Free energy of the lattice gas with at most three particles to a bond on the king's-move lattice

The infinite king's-move lattice has a site at each integer (x,y). Bonds join sites that differ by (1,0), (0,1), (1,−1) or (1,1). Each site holds n = 0 to 3 particles, and cᵢⱼ is 1 if nᵢ + nⱼ > 3 and otherwise 0. The Boltzmann weight has a factor (1 − cᵢⱼ) for each bond and (3/2)^nᵢ for each site. Bound κ = lim Z^(1/N), where Z sums these weights on a rectangle of N sites with free boundaries. The free energy per site is −kT ln κ.

Bounds are rounded outwards (lower ones down, upper ones up), and the gaps between them come from the printed numbers.

Let λₙ and μₙ be the growth factors of Z per row on an open strip and on a cylinder, with rows of n sites. Building Z column by column instead uses a matrix S that is symmetric, because the weights are mirror symmetric. Rayleigh's principle for S, with half of a strip as trial vector, gives κ^(n−m) ≥ λₙ/λₘ for odd m < n, and tr Sⁿ gives κⁿ ≤ μₙ for even n (Calkin–Wilf).

Each growth factor is the top eigenvalue of a transfer matrix T. Rows equivalent under spatial symmetry form one class, as do those joined by a slash, which continue alike. Entry (i, j) sums the weights of all rows of class j that can follow one of class i. Rows that are forbidden, or that nothing can follow, are left out.

Strip of 1, on 0, 1, 2, 3: 8T = [8 12 18 27; 8 12 18 0; 8 12 0 0; 8 0 0 0] maps (21, 17, 11, 5) to (705, 570, 372, 168), so 570/17 ≤ 8λ₁ ≤ 372/11. Numerically, λ₁ ≈ 4.2017.
Strip of 2, on 00, 01/11, 02/12, 03: 4T = [4 21 45 27; 4 21 45 0; 4 21 0 0; 4 0 0 0] maps (24, 23, 12, 2) to (1173, 1119, 579, 96), so 96/2 ≤ 4λ₂ ≤ 1173/24. Numerically, λ₂ ≈ 12.136. Closing it changes nothing, so μ₂ = λ₂.
Strip of 3, on 000, 001, 002, 003, 010/011/101/111, 012/102/112, 020/021/121/202/212, 030/303, 103, 203: 64T = [64 192 288 432 744 1512 1710 945 648 972; 64 192 288 216 744 1512 1710 0 324 486; 64 192 144 216 744 756 0 0 324 0; 64 96 144 216 0 0 0 0 0 0; 64 192 288 0 744 1512 1710 0 0 0; 64 192 144 0 744 756 0 0 0 0; 64 192 0 0 744 0 0 0 0 0; 64 0 0 0 0 0 0 0 0 0; 64 96 144 0 0 0 0 0 0 0; 64 96 0 0 0 0 0 0 0 0] maps (170, 164, 93, 16, 159, 90, 60, 4, 15, 10) to (456260, 439304, 250412, 43472, 426128, 242096, 160664, 10880, 40016, 26624), so 26624/10 ≤ 64λ₃ ≤ 10880/4. Numerically, λ₃ ≈ 41.922.
Cylinder of 3, on 000, 001/011/111, 002/012/112, 003: 16T = [16 234 675 162; 16 234 675 0; 16 234 0 0; 16 0 0 0] maps (208, 206, 93, 6) to (115279, 114307, 51532, 3328), so 51532/93 ≤ 16μ₃ ≤ 114307/206. Numerically, μ₃ ≈ 34.661.
Cylinder of 4, on 0000, 0001, 0002, 0003, 0011/0101/0111/1111, 0012/0102/0112/0121/1112, 0103, 0202/0212/1212, 0203, 0303: 32T = [32 192 288 432 1026 4212 648 2025 972 729; 32 192 288 108 1026 4212 162 2025 243 0; 32 192 72 108 1026 1053 162 0 0 0; 32 48 72 108 0 0 0 0 0 0; 32 192 288 0 1026 4212 0 2025 0 0; 32 192 72 0 1026 1053 0 0 0 0; 32 48 72 0 0 0 0 0 0 0; 32 192 0 0 1026 0 0 0 0 0; 32 48 0 0 0 0 0 0 0 0; 32 0 0 0 0 0 0 0 0 0] maps (242, 239, 107, 7, 238, 107, 7, 76, 5, 2) to (947098, 936325, 420085, 27676, 933220, 418195, 26920, 297820, 19216, 7744), so 19216/5 ≤ 32μ₄ ≤ 27676/7. Numerically, μ₄ ≈ 122.38.

Each eigenvalue lies between a Rayleigh quotient and the largest ratio (Tv)ᵢ/vᵢ of a positive vector (Collatz–Wielandt), and what follows uses those enclosures unrounded, or the exact values. The table takes the best m, and gives the least gap so far in ln κ over the estimated entropy, Δ ≈ 0.88 per site. The time at n = 5 includes finding μ₅.
n | m | κ ≥ | κ ≤ | gap/Δ | time
2 | 1 | 2.8884 | 3.4838 | 21% | <0.01 s
3 | 1 | 3.1587 | – | 11% | <0.01 s
4 | 3 | 3.2405 | 3.3261 | 3.0% | <0.01 s
5 | 3 | 3.2926 | – | 1.2% | 0.01 s
6 | 3 | 3.2923 | 3.3120 | 0.67% | 0.04 s
7 | 5 | 3.3052 | – | 0.23% | 0.04 s
8 | 5 | 3.30514 | 3.31002 | 0.17% | 1 s
9 | 7 | 3.3084 | – | 0.056% | 1 s

Parity matters here: λ₃/λ₂ = 3.454 exceeds κ and μ₃^(1/3) = 3.260 is below κ. The trial vector may also weight the states 0, 1, 2, 3 along each side of the strip: (2, 2, 1, 0) lifts √(λ₃/λ₁) from 3.1587 to 3.3076, and (2, 2, 1, 0) lifts √(λ₅/λ₃) from 3.29262 to 3.30958.

Altogether 3.30958 ≤ κ ≤ 3.31002, so 1.19682 ≤ ln κ ≤ 1.19696. With all weights raised to the powers 1 ∓ 0.05, μ₈ gives κ ≤ 3.25784 and κ ≤ 3.36342. As ln κ is convex in that power, chords to κ ≥ 3.30958 bound its slope, the mean log weight per site: 0.3151 ≤ ⟨ln w⟩ ≤ 0.3228. So the entropy has 0.8740 ≤ ln κ − ⟨ln w⟩ ≤ 0.8819.